The order of the low levels of two electrons on charges 1, 1, 1, 1 and 1/2 (centred square, R = 2 bohr)

Two electrons move in the continuum around fixed point charges: X(2), X(3), X(4) and X(5) go round a square, at a distance R from X(1) at its centre, where R = 2. In atomic units Ĥ = h₁ + h₂ + 1/r₁₂, with h = −∇²/2 − 1/r_X(1) − 1/r_X(2) − 1/r_X(3) − 1/r_X(4) − (1/2)/r_X(5). Energies omit the Coulomb energy among the centres, (1/2)/2 + 3·1/2 + 2·(1/2)/2.828 + 2·1/2.828 + (1/2)/4 + 1/4 ≈ 3.186. The point group is C2v, with X(1) at (0, 0, −0.22), X(2) at (0, 2.00, −0.22), X(3) at (0, 0, 1.78) and X(5) at (0, 0, −2.22) and the others placed by symmetry. Levels are numbered 1¹A₁, 2¹A₁, … in each sector. How much of their order can be proved?

Bounds are rounded outwards (lower ones down, upper ones up). Gaps come from the printed numbers.

The states of h below −0.483 are counted by the eigenvalues above 1 of its Birman–Schwinger kernel. Expanding that in 1425 Sturmians, with a bound on the rest, shows that eigenvalue number 29 is at most 0.971, so there are only 28: 12×a₁ + 7×b₂ + 6×b₁ + 3×a₂. Gaussian orbitals |i⟩ approximate those, and 3×b₂ + 4×a₁ + a₂ + b₁ more allow for correlation. Bounds on their residuals prove h ≥ Σ eᵢ|i⟩⟨i| − 0.483(1 − P), where P projects on all 37. These are the main ones used below, with their radius about the centre of charge, their mean inverse distance from each kind of centre (which shows where they sit) and their e:

orbital | √⟨r²⟩ | ⟨1/r_X(1)⟩ | ⟨1/r_X(2)⟩ | ⟨1/r_X(3)⟩ | ⟨1/r_X(5)⟩ | e
1a₁ | 1.47 | 1.06 | 0.52 | 0.58 | 0.44 | −2.2549
1b₂ | 2.19 | 0.54 | 0.72 | 0.39 | 0.37 | −1.7293
2a₁ | 2.13 | 0.57 | 0.40 | 0.96 | 0.41 | −1.6511
3a₁ | 2.48 | 0.65 | 0.66 | 0.36 | 0.37 | −1.3708
1b₁ | 2.4 | 0.53 | 0.39 | 0.41 | 0.36 | −1.2942
4a₁ | 2.8 | 0.54 | 0.36 | 0.43 | 0.69 | −1.1938
2b₂ | 3.0 | 0.39 | 0.38 | 0.42 | 0.33 | −1.0112

Without repulsion a configuration has its bare energy, the sum of its e. A state with an electron outside P is only known to lie above −2.2549 − 0.483 = −2.7379, a ceiling on every bound from these orbitals. Bazley's projection restores part of the repulsion: by Cauchy–Schwarz, 1/r₁₂ is at least the operator that is (Q r₁₂ Q)⁻¹ on a set Q of configurations and 0 elsewhere, so that replacement lowers every level. Here Q holds all 1369 products, and the true Ĥ in the same space gives upper bounds (50 s). Each gap is relative to the level's distance below the one-electron ion at −2.254.

level | leading configuration (uncertified) | its bare energy | lower | upper | gap
1¹A₁ | (1a₁)² 92% | −2.2549 − 2.2549 = −4.5098 | −3.926 | −3.901 | 1.5%
1³B₂ | 1a₁ 1b₂ 98% | −2.2549 − 1.7293 = −3.9842 | −3.600 | −3.593 | 0.52%
1³A₁ | 1a₁ 2a₁ 98% | −2.2549 − 1.6511 = −3.9060 | −3.506 | −3.499 | 0.56%
1¹B₂ | 1a₁ 1b₂ 93% | −2.2549 − 1.7293 = −3.9842 | −3.462 | −3.439 | 1.9%
2¹A₁ | 1a₁ 2a₁ 87% | −2.2549 − 1.6511 = −3.9060 | −3.388 | −3.366 | 2.0%
2³A₁ | 1a₁ 3a₁ 97% | −2.2549 − 1.3708 = −3.6257 | −3.241 | −3.223 | 1.9%
3¹A₁ | 1a₁ 3a₁ 55% | −2.2549 − 1.3708 = −3.6257 | −3.204 | −3.180 | 2.6%
1³B₁ | 1a₁ 1b₁ 96% | −2.2549 − 1.2942 = −3.5491 | −3.166 | −3.152 | 1.6%
1¹B₁ | 1a₁ 1b₁ 89% | −2.2549 − 1.2942 = −3.5491 | −3.106 | −3.077 | 3.5%
3³A₁ | 1a₁ 4a₁ 96% | −2.2549 − 1.1938 = −3.4487 | −3.092 | −3.083 | 1.1%
4¹A₁ | 1a₁ 4a₁ 68% | −2.2549 − 1.1938 = −3.4487 | −3.048 | −3.020 | 3.7%
2¹B₂ | 1b₂ 2a₁ 70% | −1.7293 − 1.6511 = −3.3804 | −3.024 | −3.017 | 0.92%
2³B₂ | 1b₂ 2a₁ 97% | −1.7293 − 1.6511 = −3.3804 | −3.022 | −3.015 | 0.92%
5¹A₁ | (1b₂)² 60% | −1.7293 − 1.7293 = −3.4586 | −2.972 | −2.940 | 4.7%
3³B₂ | 1a₁ 2b₂ 94% | −2.2549 − 1.0112 = −3.2661 | −2.931 | −2.924 | 1.0%

The same calculation puts every other level at −2.886 or above, so exactly 8·1 + 7·3 = 29 states lie lower, counting each level's spin and spatial degeneracy. The proved order is 1¹A₁ < 1³B₂ < 1³A₁ < 1¹B₂ < 2¹A₁ < 2³A₁ < 3¹A₁ < 1³B₁ < {1¹B₁, 3³A₁} < {4¹A₁, 2¹B₂, 2³B₂} < 5¹A₁ < 3³B₂, with overlapping enclosures in braces. Repulsion puts 2³B₂ below 5¹A₁, although 1b₂ 2a₁ starts 0.0782 above (1b₂)².

Separate Temple–Lehmann bounds with correlated Gaussians, listed only where they beat Bazley's and at least halve the gap, narrow 1¹A₁ to [−3.905648, −3.905221], 1³B₂ to [−3.594007, −3.593788], 1³A₁ to [−3.50128, −3.50021] and 2³A₁ to [−3.2303, −3.2267].

Where one configuration makes up at least half of both a triplet and a singlet of the same symmetry, the best of these enclosures test Hund's rule. The means are those of the pure configuration in each spin:

configuration | levels | ⟨r₁₂⟩ | ⟨1/r₁₂⟩ | singlet − triplet | lower level
1a₁ 1b₂ | 1³B₂, 1¹B₂ | 2.80, 2.09 | 0.409, 0.614 | [0.131788, 0.155007] | triplet
1a₁ 2a₁ | 1³A₁, 2¹A₁ | 2.69, 2.08 | 0.425, 0.627 | [0.11221, 0.13528] | triplet
1a₁ 3a₁ | 2³A₁, 3¹A₁ | 2.73, 2.57 | 0.418, 0.570 | [0.0227, 0.0503] | triplet
1a₁ 1b₁ | 1³B₁, 1¹B₁ | 2.76, 2.39 | 0.420, 0.536 | [0.046, 0.089] | triplet
1a₁ 4a₁ | 3³A₁, 4¹A₁ | 2.97, 2.87 | 0.388, 0.481 | [0.035, 0.072] | triplet
1b₂ 2a₁ | 2³B₂, 2¹B₂ | 2.97, 2.85 | 0.381, 0.434 | [−0.009, 0.005] | undecided